CH₃⁸⁺ as a triangle with a tail: a lower bound from the local energy of a combination of Slater functions

An electron moves around these fixed nuclei, with positions (x, y, z) in bohr:
  1: charge 6 at (0.002, 0, 0)
  2: charge 1 at (−0.604, 0.35, 0)
  3: charge 1 at (−0.604, −0.35, 0)
  4: charge 1 at (0.718, 0, 0)
E is the ground-state energy. In atomic units, without the constant repulsion between the nuclei, H = −∇²/2 + V, where V is the sum over the nuclei of −(charge)/(distance from the nucleus). Write Δ for ∇².
A variational calculation with many Gaussians gives E ≈ −22.260 (computed). The task is to prove a lower bound without a basis set.

Terms that are alike share a coefficient, and are written as sums:
  Σ is over all the nuclei
  Σ_A is over nucleus 1
  Σ_B is over nuclei 2 and 3
  Σ_K is over the pairs (1, 2) and (1, 3), 0.70 apart
  Σ_L is over the pair (1, 4), 0.72 apart
  Σ_M is over the pair (2, 3), 0.70 apart
  Σ_T is over the triple (1, 2, 3)
Inside a sum, a, b and d are the electron's distances from the first, second and third nucleus. So |∇a| = 1 and Δa = 2/a, and c = ∇a·∇b is the cosine of the angle between the directions to the two nuclei. Also r² = x² + y² + z².

For a positive function P, which may have cusps but no kink across a surface, the local energy of φ = P is
  W = Hφ/φ = V − ΔP/(2P).
For any state ψ, integration by parts gives ⟨ψ|H − W|ψ⟩ = ∫|∇ψ − ψ∇φ/φ|²/2 ≥ 0, so E ≥ inf W (Barta's inequality). If P is a linear combination of fixed functions, W ≥ a given bound is one linear constraint on the coefficients for each point, so the best bound comes from linear programs, and needs no integrals. Only a few constraints are active. Adding a multiple of f to P changes W at the rate ((V − W)f − Δf/2)/P. The sum of these rates, weighted by the active constraints' Lagrange multipliers, is the rate at which the best bound starts to change, so it gives the coefficient's sign. The exception is an f that outgrows P far away, as a negative coefficient would then make P negative. Limits are for ε → 0⁺. Where W diverges, the constraint is that its leading coefficient is not negative, and the rates are those of that coefficient. The rates use the printed coefficients. Multipliers and optimized values are only computed. The multipliers add up to 1, apart from those where W diverges, and negligible ones are left out. “Proved” means that P > 0 and W ≥ the bound were verified for all configurations by interval arithmetic on boxes, with 1/r as a coordinate far away, and with each pole bounded through its coefficient. Proved bounds are rounded down, and the gaps and their percentages come from the bounds and E as printed.

Far away, W tends to −k²/2 if P falls off as exp(−kr), so the bound can only approach E if k ≤ √(−2E) ≈ 6.67. Start with equal orbitals on all the nuclei, P = Σ(exp(−6.3a)). At a nucleus, W has a pole with coefficient 6.3/P minus the charge. For one nucleus of each kind:
  nucleus 1: P ≈ 1.035, coefficient 0.087
  nucleus 2: P ≈ 1.025, coefficient 5.146
  nucleus 4: P ≈ 1.011, coefficient 5.231
No pole is negative, and E ≥ −27.6 is proved, which leaves a gap of 5.3 to the computed E. W is lowest at (−0.26, 0, 0), 0.26 from nucleus 1, which is constraint (1).

Each new term comes from a scan of simple ones, with exponents and constants sized from the variational calculation. Every candidate in turn is added, with all the coefficients roughly optimized, and is set aside if that fails or makes them very large. One of the rest is picked by how close its bound comes to the computed E, with a penalty for a long formula. The other candidates shown are sampled afterwards, favouring those that gain, but leaving out any that beat it or nearly tie. Pairs of the candidates shown are tried too, though some may be skipped. A pair is kept only if it looks clearly better than those tried that include the term picked and have no tiny coefficient. The search also tries dropping a term that it added earlier. These tries are reported only when they are adopted.

Round 1. About 110 candidates are tried for a term βf, including these:
  f = Σ_L(exp(−3.15a − 6.3b)), Δf = Σ_L((−6.3/a − 12.6/b + 9.9225(5 + 4c)) exp(−3.15a − 6.3b)).
  f = Σ_K(exp(−3.15a − 3.15b)/(a + b)), Δf = Σ_K((−6.3/(a(a + b)) − 6.3/(b(a + b)) + 19.845(1 + c)/(a + b) − 2/(a(a + b)²) − 2/(b(a + b)²) + 12.6(1 + c)/(a + b)² + 4(1 + c)/(a + b)³) exp(−3.15a − 3.15b)).
  f = Σ_L(exp(−6.3b)/(0.5 + a)), Δf = Σ_L((−12.6/(b(0.5 + a)) + 39.69/(0.5 + a) − 2/(a(0.5 + a)²) + 12.6c/(0.5 + a)² + 2/(0.5 + a)³) exp(−6.3b)).
  f = Σ_L(exp(−6.3b)/(0.2 + a)), Δf = Σ_L((−12.6/(b(0.2 + a)) + 39.69/(0.2 + a) − 2/(a(0.2 + a)²) + 12.6c/(0.2 + a)² + 2/(0.2 + a)³) exp(−6.3b)).
  f = Σ_B(a exp(−10a)), Δf = Σ_B((2/a − 40 + 100a) exp(−10a)).
  f = Σ_A(exp(−6.3a)), Δf = Σ_A((39.69 − 12.6/a) exp(−6.3a)).
With all the coefficients optimized again:
  f | rate at (1) | best β | bound
  Σ_L(exp(−3.15a − 6.3b)) | −0.087 | −0.67 | −27.4
  Σ_K(exp(−3.15a − 3.15b)/(a + b)) | 17 | 0.11 | −25.9
  Σ_L(exp(−6.3b)/(0.5 + a)) | −0.18 | −0.47 | −27.4
  Σ_L(exp(−6.3b)/(0.2 + a)) | −0.38 | −0.22 | −27.4
  Σ_B(a exp(−10a)) | −0.35 | −5.7 | −25.6
  Σ_A(exp(−6.3a)) | 2.5 | 14 | −25.0
Keep Σ_A(exp(−6.3a)), so that P = Σ(exp(−6.3a)) + β Σ_A(exp(−6.3a)).
With β = 10, E ≥ −25 is proved, which leaves a gap of 2.7.
At the optimum, the active constraint is:
  (1) (−0.4, 0, 0), 0.40 from nucleus 1: multiplier 1

Round 2. About 110 candidates are tried for a term γf, including these:
  f = Σ_K(exp(−6.3b)/(0.2 + a)), Δf = Σ_K((−12.6/(b(0.2 + a)) + 39.69/(0.2 + a) − 2/(a(0.2 + a)²) + 12.6c/(0.2 + a)² + 2/(0.2 + a)³) exp(−6.3b)).
  f = Σ_L((a² − b²) exp(−10a)), Δf = Σ_L((−60a + 20b²/a + 100a² − 100b² + 40bc) exp(−10a)).
  f = Σ_M(exp(−6.3a − 3.15b) + exp(−3.15a − 6.3b)), Δf = Σ_M((−12.6/a − 6.3/b + 9.9225(5 + 4c)) exp(−6.3a − 3.15b) + (−6.3/a − 12.6/b + 9.9225(5 + 4c)) exp(−3.15a − 6.3b)).
  f = Σ_K(ab exp(−5a − 5b)), Δf = Σ_K((2a/b + 2b/a − 10a(2 + c) − 10b(2 + c) + 2c + 50ab(1 + c)) exp(−5a − 5b)).
With all the coefficients optimized again:
  f | rate at (1) | best γ | bound
  Σ_K(exp(−6.3b)/(0.2 + a)) | 1.6 | 3.1 | −24.07
  Σ_L((a² − b²) exp(−10a)) | 0.15 | 2.5 | −24.70
  Σ_M(exp(−6.3a − 3.15b) + exp(−3.15a − 6.3b)) | 0.53 | 4.8 | −24.56
  Σ_K(ab exp(−5a − 5b)) | 0.11 | 15 | −23.80
Keep Σ_K(ab exp(−5a − 5b)), so that P = Σ(exp(−6.3a)) + β Σ_A(exp(−6.3a)) + γ Σ_K(ab exp(−5a − 5b)).
With γ = 20 and β = 10, E ≥ −23.81 is proved, which leaves a gap of 1.6.
At the optimum, the active constraints are:
  (1) (0.36, 0, 0), 0.36 from nuclei 1 and 4: multiplier 0.98
  (2) (−0.3, 0, 0), 0.30 from nucleus 1: multiplier 0.02

Round 3. About 110 candidates are tried for a term δf, including these:
  f = Σ_K(exp(−3.15a − 6.3b)), Δf = Σ_K((−6.3/a − 12.6/b + 9.9225(5 + 4c)) exp(−3.15a − 6.3b)).
  f = r² exp(−6.3√(0.05 + r²)), Δf = (6 + 39.69r⁴/(0.05 + r²) + 6.3r⁴/((0.05 + r²)√(0.05 + r²)) − 44.1r²/√(0.05 + r²)) exp(−6.3√(0.05 + r²)). It outgrows P far away, so δ ≥ 0.
  f = x² exp(−6.3√(0.1 + r²))/(0.1 + r²), Δf = (2/(0.1 + r²) − 44.1x²/((0.1 + r²)√(0.1 + r²)) − 14x²/(0.1 + r²)² + 39.69r²x²/(0.1 + r²)² + 31.5r²x²/((0.1 + r²)²√(0.1 + r²)) + 8r²x²/(0.1 + r²)³) exp(−6.3√(0.1 + r²)).
  f = Σ_L((a + b) exp(−3.15a − 3.15b)), Δf = Σ_L((2/a − 6.3(a + b)/a + 2/b − 6.3(a + b)/b − 12.6(1 + c) + 19.845(1 + c)(a + b)) exp(−3.15a − 3.15b)). It outgrows P far away, so δ ≥ 0.
  f = Σ_L(exp(−3.15a − 3.15b)), Δf = Σ_L((−6.3/a − 6.3/b + 19.845(1 + c)) exp(−3.15a − 3.15b)).
  f = Σ_L(exp(−5a − 5b)), Δf = Σ_L((−10/a − 10/b + 50 + 50c) exp(−5a − 5b)).
  f = Σ_K(exp(−6.3b)/(0.2 + a)).
With all the coefficients optimized again:
  f | rates at (1), (2) | weighted sum | best δ | bound
  Σ_K(exp(−3.15a − 6.3b)) | −0.021, 0.24 | −0.016 | −2.4 | −23.77
  r² exp(−6.3√(0.05 + r²)) | 0.081, 0.026 | 0.080 | 24 | −23.42
  x² exp(−6.3√(0.1 + r²))/(0.1 + r²) | 0.68, 0.62 | 0.68 | 3.2 | −22.96
  Σ_L((a + b) exp(−3.15a − 3.15b)) | 0.71, −0.018 | 0.70 | 5.2 | −23.15
  Σ_L(exp(−3.15a − 3.15b)) | 1.6, −0.066 | 1.6 | 1.9 | −23.15
  Σ_L(exp(−5a − 5b)) | 0.66, −0.022 | 0.65 | 7.8 | −23.17
  Σ_K(exp(−6.3b)/(0.2 + a)) | −0.089, 0.34 | −0.080 | −0.45 | −23.77
Keep x² exp(−6.3√(0.1 + r²))/(0.1 + r²), so that P = Σ(exp(−6.3a)) + β Σ_A(exp(−6.3a)) + γ Σ_K(ab exp(−5a − 5b)) + δx² exp(−6.3√(0.1 + r²))/(0.1 + r²).
With δ = 3, γ = 60 and β = 21, E ≥ −22.98 is proved, which leaves a gap of 0.72.
At the optimum, the active constraints are:
  (1) (−0.05, 0.2, 0), 0.21 from nucleus 1: multiplier 0.71
  (2) (0.42, 0, 0), 0.30 from nucleus 4: multiplier 0.2
  (3) (−0.69, 0, 0.91), 0.98 from nuclei 2 and 3: multiplier 0.09

Round 4. So far k = 6.3. Try other values in P = Σ(exp(−ka)) + β Σ_A(exp(−ka)) + γ Σ_K(ab exp(−5a − 5b)) + δx² exp(−k√(0.1 + r²))/(0.1 + r²), optimizing the coefficients for each:
  k = 4.8: −33.07
  k = 5.3: −29.39
  k = 5.8: −24.98
  k = 6.2: −22.81
  k = 6.3: −22.96
  k = 6.6: −24.19
Keep k = 6.2, so that P = Σ(exp(−6.2a)) + β Σ_A(exp(−6.2a)) + γ Σ_K(ab exp(−5a − 5b)) + δx² exp(−6.2√(0.1 + r²))/(0.1 + r²).
With δ = 4, γ = 60 and β = 32, E ≥ −22.82 is proved, which leaves a gap of 0.56.
At the optimum, the active constraints are:
  (1) (−0.07, 0.18, 0), 0.19 from nucleus 1: multiplier 0.82
  (2) (0.44, 0, 0), 0.28 from nucleus 4: multiplier 0.18

Round 5. About 110 candidates are tried for a term ηf, including these:
  f = Σ_L(exp(−3.1a − 6.2b)), Δf = Σ_L((−6.2/a − 12.4/b + 9.61(5 + 4c)) exp(−3.1a − 6.2b)).
  f = exp(−6.2√(0.05 + r²)), Δf = (38.44r²/(0.05 + r²) + 6.2r²/((0.05 + r²)√(0.05 + r²)) − 18.6/√(0.05 + r²)) exp(−6.2√(0.05 + r²)).
  f = Σ_K((a² − b²) exp(−10a)), Δf = Σ_K((−60a + 20b²/a + 100a² − 100b² + 40bc) exp(−10a)).
  f = Σ_K((a² − b²) exp(−20a)), Δf = Σ_K((−120a + 40b²/a + 400a² − 400b² + 80bc) exp(−20a)).
  f = Σ_T(exp(−2.1a − 2.1b − 2.1d)).
With all the coefficients optimized again:
  f | rates at (1), (2) | weighted sum | best η | bound
  Σ_L(exp(−3.1a − 6.2b)) | −0.0085, 0.52 | 0.087 | 2.5 | −22.73
  exp(−6.2√(0.05 + r²)) | 0.099, 0.043 | 0.089 | 3.0 | −22.63
  Σ_K((a² − b²) exp(−10a)) | 0.25, 0.12 | 0.23 | 0.85 | −22.62
  Σ_K((a² − b²) exp(−20a)) | 0.22, 0.016 | 0.18 | 0.24 | −22.76
  Σ_T(exp(−2.1a − 2.1b − 2.1d)) | −0.011, −0.0098 | −0.011 | −2.3 | −22.79
Keep Σ_K((a² − b²) exp(−10a)), so that P = Σ(exp(−6.2a)) + β Σ_A(exp(−6.2a)) + γ Σ_K(ab exp(−5a − 5b)) + δx² exp(−6.2√(0.1 + r²))/(0.1 + r²) + η Σ_K((a² − b²) exp(−10a)).
With η = 0.9, δ = 3.5, γ = 47 and β = 28, E ≥ −22.63 is proved, which leaves a gap of 0.37.
At the optimum, the active constraints are:
  (1) (−0.03, 0.24, 0), 0.24 from nucleus 1: multiplier 0.69
  (2) (0.42, 0, 0), 0.30 from nucleus 4: multiplier 0.24
  (3) (0.04, 0, 0), 0.038 from nucleus 1: multiplier 0.07

Round 6. About 110 candidates are tried for a term ζf, including these:
  f = Σ_B(a exp(−6.2a)), Δf = Σ_B((2/a − 24.8 + 38.44a) exp(−6.2a)). It outgrows P far away, so ζ ≥ 0.
  f = Σ_K((a + b)² exp(−3.1a − 3.1b)), Δf = Σ_K((4(a + b)/a − 6.2(a + b)²/a + 4(a + b)/b − 6.2(a + b)²/b + 4(1 + c) − 24.8(1 + c)(a + b) + 19.22(1 + c)(a + b)²) exp(−3.1a − 3.1b)). It outgrows P far away, so ζ ≥ 0.
  f = Σ_M(ab exp(−5a − 5b)), Δf = Σ_M((2a/b + 2b/a − 10a(2 + c) − 10b(2 + c) + 2c + 50ab(1 + c)) exp(−5a − 5b)).
  f = Σ_L(exp(−3.1a − 6.2b)).
  f = z² exp(−6.2√(0.1 + r²))/(0.1 + r²), Δf = (2/(0.1 + r²) − 43.4z²/((0.1 + r²)√(0.1 + r²)) − 14z²/(0.1 + r²)² + 38.44r²z²/(0.1 + r²)² + 31r²z²/((0.1 + r²)²√(0.1 + r²)) + 8r²z²/(0.1 + r²)³) exp(−6.2√(0.1 + r²)).
  f = Σ_M(b exp(−6.2a) + a exp(−6.2b)), Δf = Σ_M((2/b − 12.4b/a + 38.44b − 12.4c) exp(−6.2a) + (2/a − 12.4a/b + 38.44a − 12.4c) exp(−6.2b)). It outgrows P far away, so ζ ≥ 0.
With all the coefficients optimized again:
  f | rates at (1), (2), (3) | weighted sum | best ζ | bound
  Σ_B(a exp(−6.2a)) | −0.026, −0.0061, −0.10 | −0.026 | no gain (meaning under about 1% of what is left to gain)
  Σ_K((a + b)² exp(−3.1a − 3.1b)) | −0.0018, 0.081, −0.58 | −0.022 | no gain
  Σ_M(ab exp(−5a − 5b)) | −0.00086, −0.00018, −0.0023 | −0.00080 | −16 | −22.60
  Σ_L(exp(−3.1a − 6.2b)) | −0.0099, 0.47, −0.032 | 0.10 | 7.6 | −22.45
  z² exp(−6.2√(0.1 + r²))/(0.1 + r²) | −0.081, −0.058, −0.061 | −0.074 | −0.25 | −22.60
  Σ_M(b exp(−6.2a) + a exp(−6.2b)) | −0.049, −0.0074, −0.10 | −0.043 | no gain
Keep Σ_L(exp(−3.1a − 6.2b)), so that P = Σ(exp(−6.2a)) + β Σ_A(exp(−6.2a)) + γ Σ_K(ab exp(−5a − 5b)) + δx² exp(−6.2√(0.1 + r²))/(0.1 + r²) + η Σ_K((a² − b²) exp(−10a)) + ζ Σ_L(exp(−3.1a − 6.2b)).
With ζ = 8, η = 2.2, δ = 4, γ = 120 and β = 71.2, E ≥ −22.455 is proved, which leaves a gap of 0.20.

So far, P = Σ(exp(−6.2a)) + 71.2 Σ_A(exp(−6.2a)) + 120 Σ_K(ab exp(−5a − 5b)) + 4x² exp(−6.2√(0.1 + r²))/(0.1 + r²) + 2.2 Σ_K((a² − b²) exp(−10a)) + 8 Σ_L(exp(−3.1a − 6.2b))
gives E ≥ −22.455. The gap is 0.88% of the binding energy, −E.

The search went further. Those steps are left out, as each gained little or was not proved, but they did lead to a better bound. The best one proved is E ≥ −22.427, which leaves a gap of 0.17, and comes from
  P = Σ(exp(−6.2a)) + 69 Σ_A(exp(−6.2a)) + 120 Σ_K(ab exp(−5a − 5b)) + 4.7x² exp(−6.2√(0.1 + r²))/(0.1 + r²) + 2 Σ_K((a² − b²) exp(−10a)) + 7 Σ_L(exp(−3.1a − 6.2b)) + 0.3y² exp(−6.2√(0.05 + r²))/(0.05 + r²).